Blume–Capel model on the strained kagome lattice, with J₁, J₂, J₃ and D

The infinite strained kagome lattice has sites (1,−1), (1,1) of type A and (2,0) of type B, repeated with periods (4,0) and (2,2), with metric R² = x² + 4y². Each site has a spin S = 0 or ±1, and H = Σ J SᵢSⱼ + Σ D Sᵢ², counting each pair once, with couplings labelled by symmetry class.

class | R² | example | pairs per site
1 | 4 | (−1,1) to (1,1), A–A | 2/3
2 | 5 | (1,1) to (2,0), A–B | 4/3
3 | 13 | (1,1) to (−2,0), A–B | 4/3

Bound the ground-state energy per site, E₀, for (J₁, J₂, J₃, D) = (3, 1, −1, 1), (4, 3, −1, 1) and (8, 7, −1, 5).

With spatial averages Q = ⟨S²⟩ and C = ⟨SᵢSⱼ⟩, the energy per site is E = (2/3)J₁C₁ + (4/3)J₂C₂ + (4/3)J₃C₃ + (2/3)DQ_A + (1/3)DQ_B. An inequality that holds in every state of a small cluster can be averaged over all the cluster's symmetry images. That makes it a linear constraint on these moments in any configuration, periodic or not. Below, a, b, c, … are the values on a cluster's sites, in order, and brackets give the classes of their pairs. Each step adds a constraint that the last optimum violates, and minimizes E again. The steps were picked from a wider search, with the final certificate known.

For (3, 1, −1, 1), E = (2/3)Q_A + (1/3)Q_B + 2C₁ + (4/3)C₂ − (4/3)C₃. Term by term, E ≥ −14/3 at the moments (Q_A, Q_B, C₁, C₂, C₃) = (0, 0, −1, −1, 1).
On the pair a (−1,1), b (1,1) [types AA; in class 1], a² + b² + 2ab ≥ 0 in all 3² states, so L₁ = Q_A + C₁ ≥ 0. It was −1 at the last optimum; now linear programming gives E ≥ −4 at (1, 0, −1, −1, 1).
On (−2,0), (1,1) [types BA; in class 3], a² − ab ≥ 0 in all 3² states, so L₂ = Q_B − C₃ ≥ 0. It was −1; now E ≥ −11/3 at (1, 1, −1, −1, 1).
On the triangle a (−1,1), b (1,1), c (0,2) [types AAB; ab in class 1; ac, bc in 2], a² + b² + 2ab + ac + bc ≥ 0 in all 3³ states, so L₃ = Q_A + C₁ + C₂ ≥ 0. It was −1; now E ≥ −7/3 at (1, 1, −1, 0, 1).
On (2,0), (−1,1), (1,1) [types BAA; bc in 1; ac in 2; ab in 3], a² + b² − 2ab − ac + bc ≥ 0 in all 3³ states, so L₄ = Q_A + Q_B + C₁ − C₂ − 2C₃ ≥ 0. It was −1; now E ≥ −2 at (1, 1, −1/2, −1/2, 1).
On the sites of L₃, ab + ac + bc ≥ −1 in all 3³ states, so L₅ = 1 + C₁ + 2C₂ ≥ 0. It was −1/2; now E ≥ −5/3 at (1, 1, −1, 0, 1/2).
On the sites of L₄, −ab − ac + bc ≥ −1 in all 3³ states, so L₆ = 1 + C₁ − C₂ − C₃ ≥ 0. It was −1/2; now E ≥ −3/2 at (3/4, 1, −1/2, −1/4, 3/4).
The certificate is E + 3/2 = (1/6)L₃ + (1/2)L₄ + L₅ + (1/3)L₆ + (1/6)(1 − Q_B), in which no term is negative. From above, a search of periodic cells suggests S = 0 where x − 3y ≡ 0, 8 mod 16; S = −1 for 2, 6, 12; otherwise S = +1 (12-site cell). Per cell SᵢSⱼ sums to −4 over 8, −4 over 16 and 12 over 16 pairs, which matches the optimum, so E₀ = −3/2.
Relative to the ordering energy (a uniformly random configuration’s energy minus this one’s), 2/3 + 3/2 = 13/6, the gap went 146%, 115%, 100%, 38%, 23%, 7.7%, 0, and dropping one constraint reopens it to 1.5% (L₃), 7.7% (L₄), 23% (L₅) or 7.7% (L₆). For general couplings the multipliers are (2J₁ − 2J₂ + 6J₃ + 3D)/6 on L₃, (2J₂ + D − 2J₁ − 6J₃)/6 on L₄, (2J₂ − 2J₃ − D)/3 on L₅, (2J₁ − 2J₂ + 2J₃ − D)/3 on L₆ and (2J₂ − 2J₁ − 6J₃ − D)/6 on (1 − Q_B). Varying D alone, the proof holds for 2/3 ≤ D ≤ 2. Below 2/3 the structure is beaten by S = −1 where x ≡ 0 mod 3; otherwise S = +1 (9-site cell), with moments (1, 1, −1/3, −1/3, 1). Above 2 it is beaten by S = −1 at (1,1); S = +1 at (1,3); otherwise S = 0, with periods (4,0), (2,2) (3-site cell), with moments (1, 0, −1, 0, 0).

For (4, 3, −1, 1), E = (2/3)Q_A + (1/3)Q_B + (8/3)C₁ + 4C₂ − (4/3)C₃. With L₁ to L₆, E ≥ −8/3 at (1/2, 1, 0, −1/2, 1).
On the sites of L₂, b² − ab ≥ 0 in all 3² states, so L₇ = Q_A − C₃ ≥ 0. It was −1/2; now E ≥ −23/9 at (1, 1, −1/3, −1/3, 1).
The certificate is E + 23/9 = (2/9)L₂ + (1/9)L₄ + (20/9)L₅ + (1/3)L₆ + (5/9)L₇. Take S = −1 where x ≡ 0 mod 3; otherwise S = +1 (9-site cell). Per cell SᵢSⱼ sums to −2 over 6, −4 over 12 and 12 over 12 pairs, which matches the optimum, so E₀ = −23/9.
Relative to the ordering energy, 2/3 + 23/9 = 29/9, the gap went 3.4%, 0, and dropping one constraint reopens it to 0.86% (L₄), 55% (L₅) or 3.4% (L₇). Dropping just L₂ or L₆ costs nothing. As Q_A = 1 − L₂ + L₄ − L₆, and Q_A ≤ 1 always, any configuration within ε of E₀ has 1 − (9/2)ε ≤ Q_A ≤ 1.

For (8, 7, −1, 5), E = (10/3)Q_A + (5/3)Q_B + (16/3)C₁ + (28/3)C₂ − (4/3)C₃. With L₁ to L₇, E ≥ −4 at (0, 0, 1, −1, 0).
On (2,0), (1,1) [types BA; in class 2], a² + ab ≥ 0 in all 3² states, so L₈ = Q_B + C₂ ≥ 0. It was −1; now E ≥ −17/6 at (1/2, 1/2, 0, −1/2, 1/2).
On the sites of L₃, a² + b² + 2c² + 2ab + 3ac + 3bc ≥ 0 in all 3³ states, so L₉ = Q_A + Q_B + C₁ + 3C₂ ≥ 0. It was −1/2; now E ≥ −22/9 at (2/3, 2/3, −1/3, −1/3, 2/3).
The certificate is E + 22/9 = (8/9)L₂ + (19/9)L₃ + (22/9)L₅ + (4/9)L₇ + (7/9)L₉. Take S = −1 where x ≡ 0 mod 3; S = +1 for 1; otherwise S = 0 (9-site cell). Per cell SᵢSⱼ sums to −2 over 6, −4 over 12 and 8 over 12 pairs, which matches the optimum, so E₀ = −22/9.
Relative to the ordering energy, 10/3 + 22/9 = 52/9, the gap went 27%, 6.7%, 0, and dropping one constraint reopens it to 5.3% (L₃), 21% (L₅), 3.8% (L₇) or 6.7% (L₉). Dropping just L₂ costs nothing. The simpler choice of S = −1 at (1,1); S = +1 at (1,3); otherwise S = 0, with periods (4,0), (2,2) (3-site cell) has moments (1, 0, −1, 0, 0), so the certificate's nonzero term is L₇ = 1, and it lies (4/9)·1 = 4/9 above the lower bound.

The searches whose results were kept took 0.06 s, with candidate clusters and inequalities already listed.